Gap of an XYZ ferromagnet at its factorizing field on the tetragonal lattice

Spins ½ sit on the tetragonal lattice (each site has 4 in-plane bonds and 2 interlayer bonds). H sums a term h over the bonds: P + Q on in-plane bonds and 2P + 2Q on interlayer bonds, where P projects on 3|↑↑⟩ − 4|↓↓⟩ and Q on the singlet. Bound the least nonzero level Δ in the limit of large tori.

All bounds are rounded outwards (lower ones down, upper ones up). The percentage width comes from the printed bounds.

In Pauli matrices, h = 1/2 − (49/100)XX′ − (1/100)YY′ − (7/100)(Z + Z′) on in-plane bonds and h = 1 − (49/50)XX′ − (1/50)YY′ − (7/50)(Z + Z′) on interlayer bonds. The two uniform products of |↑⟩ ± (√3/2)|↓⟩ have zero energy, and overlap by 1/7 per site. This H also governs the second moments of a random circuit of Haar gates on sites of dimension 7.

Upper bounds. Call one ground state's spin 0 and the orthogonal spin 1. Then h on in-plane bonds gives 01 the energy 49/50 and 11 the energy 1/25, with amplitude −1/50 for 01 ↔ 10 and −2√3/25 for 01 ↔ 11; h on interlayer bonds gives 01 the energy 49/25 and 11 the energy 2/25, with amplitude −1/25 for 01 ↔ 10 and −4√3/25 for 01 ↔ 11. Waves of a few flips become orthogonal to both ground states on large tori. One flip spread evenly over all sites costs 4 × 24/25 + 2 × 48/25 = 192/25. The normalized uniform waves of one flip, two on in-plane bonds and two on interlayer bonds have the matrix [[192/25,−4√6/25,−8√3/25], [−4√6/25,344/25,0], [−8√3/25,0,296/25]], whose lowest level gives Δ ≤ 7.59. Bloch waves of all configurations within 1 move of one flip (4 per cell, 0.03 s) give 7.59, and 97.9% of the best one's weight is on single flips. Allowing up to 4 moves gains nothing in the first 3 digits.

Lower bounds come from H² ≥ γH. In H², products of disjoint bonds are ≥ 0, and adjacent ones obey {h,h′} ≥ −c(h + h′), with c set by the worse parity sector of three spins:
in-plane then in-plane, on ↑↑↑, ↓↓↑, ↓↑↓, ↑↓↓: h + h′ = [[36,−24,0,−24], [−24,57,−25,0], [0,−25,50,−25], [−24,0,−25,57]]/50, {h,h′} = [[648,−1032,1200,−1032], [−1032,1600,−1425,1201], [1200,−1425,1250,−1425], [−1032,1201,−1425,1600]]/2500, c = 7/50
in-plane then interlayer, on ↑↑↑, ↓↓↑, ↓↑↓, ↑↓↓: h + h′ = [[54,−24,0,−48], [−24,82,−50,0], [0,−50,75,−25], [−48,0,−25,89]]/50, {h,h′} = [[648,−1032,1200,−1032], [−1032,1600,−1425,1201], [1200,−1425,1250,−1425], [−1032,1201,−1425,1600]]/1250, c = 7√2/50 ≤ 0.198
interlayer then interlayer, on ↑↑↑, ↓↓↑, ↓↑↓, ↑↓↓: h + h′ = [[36,−24,0,−24], [−24,57,−25,0], [0,−25,50,−25], [−24,0,−25,57]]/25, {h,h′} = [[648,−1032,1200,−1032], [−1032,1600,−1425,1201], [1200,−1425,1250,−1425], [−1032,1201,−1425,1600]]/625, c = 7/25
Also h² = h on in-plane bonds and h² = 2h on interlayer bonds. So the weakest bonds, the in-plane ones, are left with γ = 1 − 6 × 0.14 − 4 × 0.198 ≈ −0.63, which proves nothing.

Knabe's argument squares the star of bonds at each site, which counts each adjacent pair once and each h² twice. The star of 6 has gap ≥ 0.976. Then the weakest bonds, the interlayer ones, are left with γ = 0.976 + 0.976 − 2 ≈ −0.048, which proves nothing.
The squares of bonds have gap (75 − √821)/25 ≥ 1.853 or (50 − 7√2)/25 ≥ 1.604. Square each instead, correct the count of h², and pay c for the adjacent pairs left over. Then the weakest bonds, the interlayer ones, are left with γ = 4 × 1.853 − 6 − 2 × 0.28, and Δ ≥ 0.852.

A semidefinite program instead splits H² − γH, sharing out its nearby products and each P and Q among clusters so that every cluster's operator is ≥ 0:
clusters added | shapes so far | unknown weights | Δ ≥ | seconds
three connected sites | 4 | 10 | fails (≈ −0.49) | 0.02
a site with its neighbours and all their mutual bonds | 5 | 18 | 0.949 | 0.2
loops of 4 sites | 7 | 29 | 3.91 | 0.2
all connected sets of 4 | 21 | 125 | 3.92 | 0.4
all connected sets of 5 | 80 | 839 | 4.40 | 2
two loops with a common bond, up to 7 sites | 85 | 918 | 7.45 | 3
Without the products of disjoint bonds, the last row would give 0.949.

So 7.45 ≤ Δ ≤ 7.59, a width of 1.8% of the upper bound.